Quantum free energy of scalar vibrations on the deltoidal trihexagonal lattice with two types of bond at T = 1/8

The infinite deltoidal trihexagonal lattice has sites A to F in each cell (r₁,r₂). With a bare letter meaning cell 0, the bonds of type 1 are the translates of A–B, A–C, A–F(0,−1), B–D(−1,0), C–D and D–F; those of type 2 are the translates of B–E, B–E(0,−1), C–E, C–E(1,−1), E–F and E–F(−1,0). Each site has one displacement u, with mass 1 on A, B, C, D, F and 2 on E and a pinning energy (1/2)u². Bonds have energy ½κ(u − u′)², with κ = 3 on type 1 and 1 on type 2. With ħ and Boltzmann's constant 1, bound W, the excess of the quantum over the classical free energy per mode.

Bounds are rounded outwards (lower ones down, upper ones up), and the gaps between them come from the printed numbers. The factor by which the site weights grow is rounded up to a multiple of 1/2.

W is the mean of g = T ln(sinh y/y), y = 4√x, over the eigenvalues x = ω² of D, the matrix of force constants with each row divided by the mass of its site. As a sum of T ln(1 + x/ν²) over Matsubara frequencies ν, g(x) has derivatives of alternating sign. The absolute entries of D map the site weights (5, 4, 4, 5, 1, 4) to (86, 68, 68, 86, 31/2, 68), at most 35/2 times as much, so x ≤ 35/2, and pinning gives x ≥ 1/2.

Each of the two sites A and D has three springs of 3 to mass 1, so Dᵢᵢ = 10 and (D²)ᵢᵢ = 10² + 3×9 = 127.
Each of the three sites B, C and F has two springs of 3 to mass 1 and two springs of 1 to mass 2, so Dᵢᵢ = 9 and (D²)ᵢᵢ = 9² + 2×9 + 2×1/2 = 100.
Site E has six springs of 1 to mass 1, so Dᵢᵢ = 7/2 and (D²)ᵢᵢ = (7/2)² + 6×1/2 = 61/4.

For k = 0, 1, …, the moments mₖ = ⟨xᵏ⟩ begin 1, 101/12, 759/8, 59363/48, 555771/32, 48833051/192, 489270203/128. The means of (35/2 − x)xᵏ begin 109/12, 629/12, 5083/12, 51299/12, 1190363/24, 1885517/3. Those of (x − 1/2)xᵏ begin 95/12, 272/3, 28543/24, 803975/48, 23582869/96, 709488779/192, and with both factors 383/8, 3179/8, 32505/8, 47461.

A Gauss, Radau or Lobatto rule replaces the spectrum by a few weighted nodes with the same moments up to order K, fixing none, one or both ends of x's range as nodes. The others are the roots of a polynomial that is orthogonal under the weight which vanishes at those ends. The rule integrates a Hermite interpolant of g, whose remainder has one sign, so rules with a node at 1/2 give lower bounds and the others upper bounds.
K = 1: Lobatto gives (109/204) g(1/2) + (95/204) g(35/2) ≈ 0.0729 + 0.7697, so W ≥ 0.842.
   Gauss gives g(101/12), so W ≤ 1.058.
K = 2: Radau gives 0.2772 g(1/2) + 0.7228 g(1088/95) ≈ 0.0378 + 0.9250, so W ≥ 0.962.
   Radau gives 0.7744 g(629/109) + 0.2256 g(35/2) ≈ 0.644 + 0.373, so W ≤ 1.017.
K = 3: Lobatto gives 0.17328 g(1/2) + 0.66715 g(3179/383) + 0.15957 g(35/2) ≈ 0.0237 + 0.6994 + 0.2637, so W ≥ 0.986.
   Gauss, from the roots of 6922x² − 126201x + 405467, gives 0.5706 g(4.164) + 0.4294 g(14.07) ≈ 0.383 + 0.623, so W ≤ 1.006.
K = 4: Radau, from the roots of 229398x² − 4756019x + 20007317, gives 0.09847 g(1/2) + 0.5595 g(5.867) + 0.34207 g(14.866) ≈ 0.0134 + 0.4703 + 0.5128, so W ≥ 0.9965.
   Radau, from the roots of 26401x² − 399064x + 1071697, gives 0.46676 g(3.492) + 0.43307 g(11.623) + 0.10017 g(35/2) ≈ 0.2783 + 0.5593 + 0.1656, so W ≤ 1.0032.

Gaps are relative to the last row's midpoint, W ≈ 1.00, and some odd K are skipped.
K | W ≥ | W ≤ | gap/W
5 | 0.9989 | 1.0019 | 0.30%
6 | 1.0002 | 1.0015 | 0.13%
7 | 1.00065 | 1.00125 | 0.060%
8 | 1.00086 | 1.00116 | 0.030%
10 | 1.001018 | 1.001083 | 0.0065%
12 | 1.001049 | 1.001068 | 0.0019%
14 | 1.0010589 | 1.0010635 | 0.00046%
16 | 1.0010610 | 1.0010624 | 0.00014%
17 | 1.00106145 | 1.00106215 | 7.0×10⁻⁵%
These rules and 20 exact moments took 0.2 s. The Wigner–Kirkwood series begins 101/36 − 253/15 + 1899616/8505 − 5928224/1575 ≈ −3555, with growing terms. Over a range of T, K = 8 gives:
T | W ≥ | W ≤
1/2 | 0.548148 | 0.548149
1/4 | 0.794687 | 0.794730
1/8 | 1.00086 | 1.00116
1/16 | 1.14707 | 1.14760
1/32 | 1.24183 | 1.24248

Doubling the mass of every F changes the moments to 1, 23/3, 979/12, 12245/12, 220865/16, …, and K = 17 then gives 0.93810099 ≤ W′ ≤ 0.93810180. The reduced isotopic partition-function ratio r per F has ln r = 6(W − W′)/T, so 3.022063 ≤ ln r ≤ 3.022136, where Bigeleisen and Mayer's first-order formula gives 12.0.